The transverse-field Ising model on an 11-site fragment of the face-centred cubic lattice, at Γ = 0.5

With Pauli matrices on 11 sites, H = C − Γ Σ Xᵢ and C = Σ J ZᵢZⱼ over 24 bonds:
J = 1 on the path 1–2–…–6, 1–3, 3–5, 3–7, 4–6, 4–7, 4–8, 5–7, 5–9, 6–8, 6–9, 6–10, 7–8, 7–9, 7–11, 8–9, 8–10, 8–11, 9–10, 9–11
Bound the lowest energy E₀.

Bounds are rounded outwards (lower ones down, upper ones up), and the values g(b) are rounded down before they are summed. Errors come from the printed bounds.

C is least, −8, in 66 configurations, such as {3,6,7,8,9} down, which frustrates 1–2, 3–7, 4–5, 6–8, 6–9, 7–8, 7–9, 8–9. So −8 − 11×0.5 = −13.5 ≤ E₀ ≤ −8. Give each site half of its bonds' energy, of size at most ½Σ|J|. Xᵢ anticommutes with that, so E₀ ≥ −2×√(0.5² + 1²) − 2×√(0.5² + 1.5²) − 4×√(0.5² + 2.5²) − 3×√(0.5² + 3²) ≥ −24.721. That ignores frustration. Sharing out only 0.05C, and bounding the rest by C's minimum, E₀ ≥ −0.95×8 − 2×√(0.5² + 0.05²) − 2×√(0.5² + 0.075²) − 4×√(0.5² + 0.125²) − 3×√(0.5² + 0.15²) ≥ −13.244.

No off-diagonal element is positive, so E₀ ≥ min Hψ/ψ over configurations, for any ψ > 0 (Barta). Take ψ = r^(C/2) with r = 0.68. If flipping site i raises C by 2bᵢ, then Hψ/ψ = Σ g(bᵢ) with g(b) = −b/2 − 0.5×0.68ᵇ, which is at least −3.05 at b = 6, −2.573 at 5, −2.107 at 4, −1.658 at 3, −1.232 at 2, −0.84 at 1, −0.5 at 0, −0.236 at −1, −0.082 at −2, −0.091 at −3, −0.339 at −4, −0.939 at −5, −2.058 at −6. The worst configuration at each value of C:
C | configurations | down spins of the worst | Hψ/ψ
−8 | 66 | {3,6,7,8,9} | 5g(3) + g(1) + 5g(0) ≥ −11.63
−6 | 222 | {3,8,9} | g(5) + 2g(4) + 2g(1) + 3g(0) + 3g(−1) ≥ −10.675
−4 | 334 | {3,6,7} | g(5) + g(4) + g(3) + 2g(1) + 2g(0) + 2g(−1) + 2g(−2) ≥ −9.654
−2 | 344 | {1,3,4,6,7,8,9} | g(5) + 2g(3) + g(2) + 2g(0) + 2g(−1) + 2g(−2) + g(−3) ≥ −8.848
0 | 320 | {1,8,9} | 2g(4) + g(2) + 2g(1) + g(0) + g(−1) + g(−2) + 3g(−3) ≥ −8.217
2 | 282 | {3,8} | g(6) + g(5) + 2g(0) + 3g(−1) + g(−2) + 2g(−3) + g(−4) ≥ −7.934
4 | 186 | {3,6} | 2g(5) + 2g(0) + 3g(−1) + g(−3) + 3g(−4) ≥ −7.962
6 | 112 | {3,7} | g(4) + g(3) + 2g(0) + 3g(−1) + g(−3) + 2g(−4) + g(−5) ≥ −7.181
8 | 92 | {1,3…9} | 2g(3) + g(2) + g(0) + 2g(−2) + 2g(−3) + g(−4) + 2g(−5) ≥ −7.611
10 | 34 | {1,4} | g(5) + g(2) + g(0) + g(−1) + 4g(−3) + 2g(−4) + g(−6) ≥ −7.641
12 | 18 | {1…9} | 2g(3) + 4g(−2) + g(−3) + g(−4) + 3g(−5) ≥ −6.891
14 | 24 | {3} | g(5) + 2g(0) + 4g(−3) + g(−4) + g(−5) + 2g(−6) ≥ −9.331
18 | 6 | {10} | g(3) + 2g(−2) + 2g(−3) + 2g(−4) + 3g(−5) + g(−6) ≥ −7.557
20 | 6 | {1} | g(2) + g(0) + 3g(−3) + 3g(−5) + 3g(−6) ≥ −10.996
24 | 2 | {} | 2g(−2) + 2g(−3) + 4g(−5) + 3g(−6) ≥ −10.276
So Barta's bound is E₀ ≥ −11.63.

The eigenvector certifies −10.31726 ≤ E₀ ≤ −10.31725. It has mean X ≈ 0.59, and weight ≈ 0.69 on the 66 minima of C. Optimized Barta and Rayleigh bounds, with sizes counted after symmetry, and errors from that upper end relative to the 2.31725 that it gains below −8:
  log ψ ∝ C (1 parameter): −11.616 (56%) and −10.111 (8.9%)
  a weight per bond (15 parameters): −11.321 (43%) and −10.167 (6.5%)
  + ZᵢZⱼ at distance 2 (27 parameters, 0.1 s): −10.886 (25%) and −10.279 (1.7%)
  + all ZᵢZⱼ (32 parameters, 0.1 s): −10.826 (22%) and −10.287 (1.3%)
  + any function of each bᵢ (51 parameters, 0.9 s): −10.466 (6.4%) and −10.3084 (0.38%)
Minimizing ⟨H⟩ subject only to ⟨O†O⟩ ≥ 0 needs no enumeration. It gives −11.380 (46%; 104 moments) with O spanned by 1 and single Paulis, −11.147 (36%; 293 moments) with bond ZZ too and −10.386 (3.0%; 2062 moments, 4 s) with all bond strings.

The two simple lower bounds at other fields, each retuned, with wC shared out among the sites and the rest bounded by C's minimum:
Γ | w | anticommutation ≥ | r | Barta ≥ | E₀ ≤
0.25 | 0.05 | −10.63 | 0.6 | −9.67 | −8.95
1 | 0.15 | −18.44 | 0.76 | −15.96 | −14.31
3 | 0.45 | −39.31 | 0.8771 | −35.76 | −34.52
10 | 1 | −112.88 | 0.9547 | −111.07 | −110.54